Spin conditions in density-matrix bounds: CHNO₂S (SMILES S=C[N+](=O)[O-]) with C–S at 3.2 Å, (6e, 7o)

The model geometry is planar Cs, with these bond lengths in Å: C–S 1.60; C–N 1.46; N–O1 1.21; N–O2 1.20; C–H 1.08. Angles: S–C–N 121°, O1–N–C 115°, O2–N–C 118°, H–C–N 113°. Dihedral: S–C–N–O1 180°. From there C–S is set to 3.2 Å, the pieces moving rigidly. H is the Coulomb Hamiltonian of 6 electrons in the 7 natural orbitals of a CASSCF/6-31G solution, averaged equally over ³A″ and ¹A′, with 20 inner orbitals (17 a′, 3 a″) kept full. This finite model is defined by its integrals in double precision, and its lower bounds say nothing about the continuum.

Orbitals (Cs labels; main atomic weights; outer means beyond the valence shells):
1 (a′): σ(C–N); N 2p 39%, C 2p 29%, C 2s 12%
2 (a″): nonbonding π; O2 2p 50%, O1 2p 49%
3 (a′): on C; C 2p 68%, C 2s 25%
4 (a″): π on C; C 2p 86%, O 2p 14%
5 (a″): π*(C–N, N–O); N 2p 36%, O2 2p 26%, O1 2p 24%
6 (a′): σ*(C–N); C 2p 44%, N 2p 23%, N 2s 15%
7 (a′): outer C p

The determinant Φ with occupations |2211000⟩ and unpaired spins up lies at −639.6093 hartree. E is H's lowest triplet eigenvalue, in millihartree (mEh) from there, and −E will be called the correlation energy. How much does each way of imposing the spin tighten the lower bound, and can the bounds order the triplet and the singlet of this H?

Energy bounds are rounded outwards (lower ones down, upper ones up). The gaps and percentages that follow come from the printed numbers.

⟨H⟩ is linear in the one- and two-electron density matrices (the moments), so its minimum under conditions that every state obeys is a lower bound, here certified in interval arithmetic. The minimizing moments are called the optimum. With annihilators a, occupations n = a†a and their total N, ⟨B†B⟩ ≥ 0 for any linear combination B of monomials aa (D), a†a† (Q) or a†a (G). For aaa (T1) or a†aa (T2), the three-electron terms cancel in ⟨B†B + BB†⟩ ≥ 0. T2′ is ⟨B†B + CC†⟩ ≥ 0, where C is of type a†aa and B adds single annihilators to it.

Full CI (300 ³A″ functions) gives a state Ψ with the leading weights |2211000⟩ 0.873, |2011200⟩ 0.065, |2012100⟩ 0.025, |2210100⟩ 0.020, |0211020⟩ 0.0074, |1211010⟩ 0.0021 and occupations 1.975, 1.817, 0.998, 1.004, 0.179, 0.023, 0.003. Ψ proves E ≤ −95.957 and is numerically exact, so a lower bound's gap to that is its own slack. The lowest singlet (¹A′, led by |2220000⟩ 0.832, |2020200⟩ 0.054) is at most −90.195, the lowest quintet (⁵A″, led by |2111100⟩ 0.985, |0111120⟩ 0.0084) is at most 46.5 and the lowest septet (⁷A″, led by |1111110⟩ 0.991, |1111101⟩ 0.0085) is at most 715.5.

With only ⟨X(N − 6)⟩ = 0, for X = 1 or a†a, every spin is admitted. ⟨X(S_z − 1)⟩ = 0 admits every S ≥ 1. ⟨S²⟩ = 2 on spin-averaged moments admits mixtures, such as 2/3 singlet and 1/3 quintet (2/3×0 + 1/3×6 = 2). Those trial states give 2/3×(−90.195) + 1/3×46.5 ≈ −44.6, which is above E, so this mixture does no harm. One can also fix ⟨S²⟩ together with any S_z of the triplet. In the top component, S_z = 1, which is Ψ's and has 4 ↑ and 2 ↓ electrons, ⟨S₋S₊⟩ = 2 − 1×2 = 0, so ⟨XS₊⟩ = 0 as well.

Lower bounds on E, with gaps over the correlation energy (– was not run):
imposed | moments | DQG | DQG+T1 | DQG+T1+T2′ | seconds | ⟨S²⟩ at DQG
no spin | 353 | −110.41 (15%) | −102.80 (7.1%) | −96.595 (0.66%) | 0.2/0.4/2.4 | 1.58
S², averaged | 353 | −108.85 (13%) | −100.32 (4.5%) | −96.521 (0.59%) | 0.2/0.4/2.2 | 2.00
S_z = 1 alone | 903 | −99.06 (3.2%) | −96.986 (1.1%) | – | 1.0/1.8 | 2.01
S², S_z = 0 | 903 | −108.02 (13%) | −99.31 (3.5%) | – | 0.8/1.6 | 2.00
S², S_z = 1, S₊ | 903 | −98.86 (3.0%) | −96.920 (1.0%) | −96.027 (0.073%) | 0.8/1.6/11 | 2.00

The top component closes 77% of the averaged DQG gap. In a true triplet, the projection theorem gives that component's n↑, n↓ = n/2 ± 1/2 ⟨s·S⟩ for an orbital with occupation n and spin s. At the DQG optima (uncertified):
orbital | n↑, n↓ in Ψ | top component | averaged n | averaged ⟨s·S⟩ | implied n↑, n↓
1 | 0.989, 0.986 | 0.987, 0.986 | 1.969 | −0.006 | 0.982, 0.988
2 | 0.908, 0.908 | 0.908, 0.899 | 1.778 | 0.065 | 0.922, 0.857
3 | 0.996, 0.002 | 0.995, 0.007 | 1.054 | 0.969 | 1.012, 0.043
4 | 0.978, 0.026 | 0.976, 0.029 | 0.982 | 0.953 | 0.968, 0.015
5 | 0.113, 0.067 | 0.116, 0.067 | 0.181 | 0.014 | 0.098, 0.084
6 | 0.012, 0.011 | 0.014, 0.011 | 0.030 | 0.006 | 0.018, 0.012
7 | 0.003, 0.000 | 0.004, 0.000 | 0.007 | −0.001 | 0.003, 0.004
No triplet has n₃↑ = 1.012.

With S_z = 1 alone, the DQG optimum breaks ⟨XS₊⟩ = 0 for X = a†₄↓a₄↑.
term of XS₊ | Ψ | that optimum
a†₁↑a†₄↓a₄↑a₁↓ | −0.001 | −0.001
a†₂↑a†₄↓a₄↑a₂↓ | 0.000 | 0.001
a†₃↑a†₄↓a₄↑a₃↓ | 0.000 | 0.002
n₄↓ − n₄↑n₄↓ | 0.001 | 0.005
a†₄↓a†₅↑a₅↓a₄↑ | 0.000 | 0.000
a†₄↓a†₆↑a₆↓a₄↑ | −0.001 | −0.001
a†₄↓a†₇↑a₇↓a₄↑ | 0.000 | 0.000
sum | −0.001 (0 before rounding) | 0.006

Even in the top component, the DQG optimum violates T1, for example on orbitals 1 [σ(C–N)], 4 [π on C] and 6 [σ*(C–N)]. Take B₁ = a₄↑a₁↓a₁↑ and B₂ = a₆↑a₄↓a₁↑ (braces are anticommutators).
rounded mean of | Ψ | DQG
{B₁†, B₁} = n₁↑n₁↓n₄↑ + (1−n₁↑)(1−n₁↓)(1−n₄↑) = 1 − n₁↑ − n₁↓ − n₄↑ + n₁↑n₁↓ + n₁↑n₄↑ + n₁↓n₄↑ | 0.9650 | 0.9675
{B₂†, B₂} = n₁↑n₄↓n₆↑ + (1−n₁↑)(1−n₄↓)(1−n₆↑) | 0.0014 | 0.0007
{B₁†, B₂} = [n₁↑ + (1−n₁↑)]a†₁↓a†₄↑a₆↑a₄↓ = a†₁↓a†₄↑a₆↑a₄↓ | 0.0321 | 0.0388
In the last column the cross term's size exceeds the Cauchy–Schwarz limit √(0.9675×0.0007) = 0.0260. For B = B₁ − 17B₂, ⟨B†B + BB†⟩ = 0.9675 + 289×0.0007 − 34×0.0388 = −0.1494, against 0.2782 in Ψ. Alone, this 2×2 block gives E ≥ −98.84, closing 0.7% of the gap.

There too, the DQG optimum violates T2, for example on orbitals 1 [σ(C–N)], 5 [π*(C–N, N–O)] and 6 [σ*(C–N)]. Take B₁ = a†₁↓a₆↑a₅↓ and B₂ = a†₅↑a₆↑a₁↑.
rounded mean of | Ψ | DQG
{B₁†, B₁} = (1−n₁↓)n₅↓n₆↑ + n₁↓(1−n₅↓)(1−n₆↑) = n₁↓ − n₁↓n₅↓ − n₁↓n₆↑ + n₅↓n₆↑ | 0.9203 | 0.9231
{B₂†, B₂} = n₁↑(1−n₅↑)n₆↑ + (1−n₁↑)n₅↑(1−n₆↑) | 0.0017 | −0.0001
{B₁†, B₂} = [n₆↑ + (1−n₆↑)]a†₅↑a†₅↓a₁↓a₁↑ = a†₅↑a†₅↓a₁↓a₁↑ | −0.0069 | −0.0299
The last column's −0.0001 for B₂ is already impossible, and the cross term makes it worse. For B = B₁ + 19B₂, ⟨B†B + BB†⟩ = 0.9231 − 361×0.0001 − 38×0.0299 = −0.2492, against 1.2718 in Ψ. Alone, this 2×2 block gives E ≥ −98.83, closing 1.0% of the gap.

With averaged moments, the DQG optimum violates T1, for example on orbitals 4 [π on C] and 5 [π*(C–N, N–O)]. For B = a₅↑a₄↓a₄↑, {B†, B} = n₄↑n₄↓n₅↑ + (1−n₄↑)(1−n₄↓)(1−n₅↑) = 1 − n₄↑ − n₄↓ − n₅↑ + n₄↑n₄↓ + n₄↑n₅↑ + n₄↓n₅↑ has the mean 0.023 in the averaged Ψ, but −0.017 in that optimum.

The singlet is bounded with averaged moments and ⟨S²⟩ = 0. With the top component's bounds and the two trial energies, that encloses its height above the triplet.
conditions | singlet ≥ | at least | at most
DQG | −96.52 | −96.52 − (−95.957) = −0.563 | −90.195 − (−98.86) = 8.665
DQG+T1 | −92.90 | −92.90 − (−95.957) = 3.057 | −90.195 − (−96.920) = 6.725
DQG+T1+T2′ | −90.591 | −90.591 − (−95.957) = 5.366 | −90.195 − (−96.027) = 5.832
DQG+T1 proves that the triplet is the lower of the two in these orbitals, and the last rung pins the splitting to a width of 0.466, or 8.1% of the trial energies' difference.